Delsarte–Yudin bounds for 88 axes on ℝP⁶ with the logarithmic repulsion −ln r

N = 88 undirected axes in ℝ⁷ act as classical particles. Two at an angle θ have the distance r = sin θ. The energy E sums −ln r over all 3828 pairs, and E₀ is its minimum.

Bounds are rounded outwards (lower ones down, upper ones up). Gaps come from the printed bounds.

With t = cos²θ, a pair has f(t) = −½ ln(1 − t). The zonal polynomials of ℝP⁶ are P₁ = (7t − 1)/6, P₂ = (33t² − 18t + 1)/16, P₃ = (143t³ − 143t² + 33t − 1)/32, P₄ = (4199t⁴ − 6188t³ + 2730t² − 364t + 7)/384, … By the addition theorem, each structure factor S_k = 1 + (1/44) Σ_pairs P_k(t) is a sum of squares. For h = Σ c_k P_k,
E = 3872 c₀ − 44 h(1) + Σ_pairs (f − h) + 44 Σ_(k≥1) c_k S_k,
so E₀ ≥ 3872 c₀ − 44 h(1) if h ≤ f and c₁, c₂, … ≥ 0.

Where should h touch f? The uniform moments are ⟨t^j⟩ = 1/7, 1/21, 5/231, 5/429, … If S₁ to S_m vanished, a particle's 87 partners would have Σ t^j = 88⟨t^j⟩ − 1 = 81/7, 67/21, 19/21, 1/39, … up to j = m. Rule m, the Gauss or Radau quadrature for these sums, puts w partners at each root t of a polynomial. As f's derivatives are nonnegative, its Hermite interpolant there is an h ≤ f. Each has c_k ≥ 0, and proves E₀ ≥ 44 Σ w f. The last column is the rule's own 1 + Σ w P_(m+1)(t), which no real configuration can make negative. All entries are calculated from the unrounded t and w.
m | polynomial | t (w) | f(t) | lower bound | S_(m+1)
1 | 203t − 27 | 0.133 (87) | 0.07136 | 273.1 | −3.4
2 | t(243t − 67) | 0 (45.03), 0.276 (41.97) | 0, 0.1613 | 297.834 | −0.11
3 | 495t² − 144t + 1 | 0.007 (47.41), 0.284 (39.59) | 0.003572, 0.1669 | 298.134 | 2.5
At m = 4, the rule has a root outside (0, 1). Rule 3 has S₅ = 0.15, S₆ = 1.0, S₇ = 1.3, S₈ = 0.84, S₉ = 0.93, and nothing negative up to k = 16, so by duality those degrees add nothing.

For an explicit h of degree 3, round the nodes to 0.01, 0.01, 0.28, 0.28 (doubled where h is tangent). Calculated unrounded and shown to 6 decimals, f's divided differences are
order 0: 0.005025, 0.005025, 0.164252, 0.164252
order 1: 0.505051, 0.589729, 0.694444
order 2: 0.313625, 0.387834
order 3: 0.274852
h = 0.005025 + 0.505051(t − 0.01) + 0.313625(t − 0.01)² + 0.274852(t − 0.01)²(t − 0.28)
= −0.000002 + 0.500345t + 0.231169t² + 0.274852t³
= 0.088433 + 0.611082 P₁ + 0.245343 P₂ + 0.061505 P₃.
Here f − h = (t − 0.01)²(t − 0.28)² f⁽⁴⁾(ξ)/24 ≥ 0, h(1) = 1.00636 and E₀ ≥ 298.13.

The best of 1000 numerical descents has, numerically, 7 kinds of site, with t from 0 to 0.356. Its verified energy gives 298.134 ≤ E₀ ≤ 298.506. Random positions average 345.23, so the correlation energy (the amount that the upper bound saves) is 46.72. Relative to the correlation energy, the gap is 54% at degree 1, 1.4% at 2 and 0.80% at 3.

Of the remaining gap of 0.372, Σ (f − h) supplies 25.7% (all shares are uncertified, and from unrounded values). Here the trial's pairs are assigned to the relaxed optimum's nearest shell in t:
r | partners, relaxed | partners, trial | share of gap
0.846 | 39.6 | 38.59 | 19.6%
0.996 | 47.4 | 48.41 | 6.1%
The S_k supply 74.3%. Forbidding P_k at degree 3 adds the last column to the relative gap. A 0 means zero within the solvers' tolerance.
k | c_k | relaxed S_k | trial S_k | share of gap | loss
1 | 0.611 | 0 | 5.6×10⁻⁵ | 0.4% | 551%
2 | 0.246 | 0 | 0.0025 | 7.2% | 53%
3 | 0.0617 | 0 | 0.091 | 66.7% | 0.64%

No slack term can exceed the gap, so a ground state has every r ≥ 0.28 (by interval bounds on the last f − h; the trial's least is 0.802) and S₁ ≤ 0.372/(44c₁) ≤ 0.014.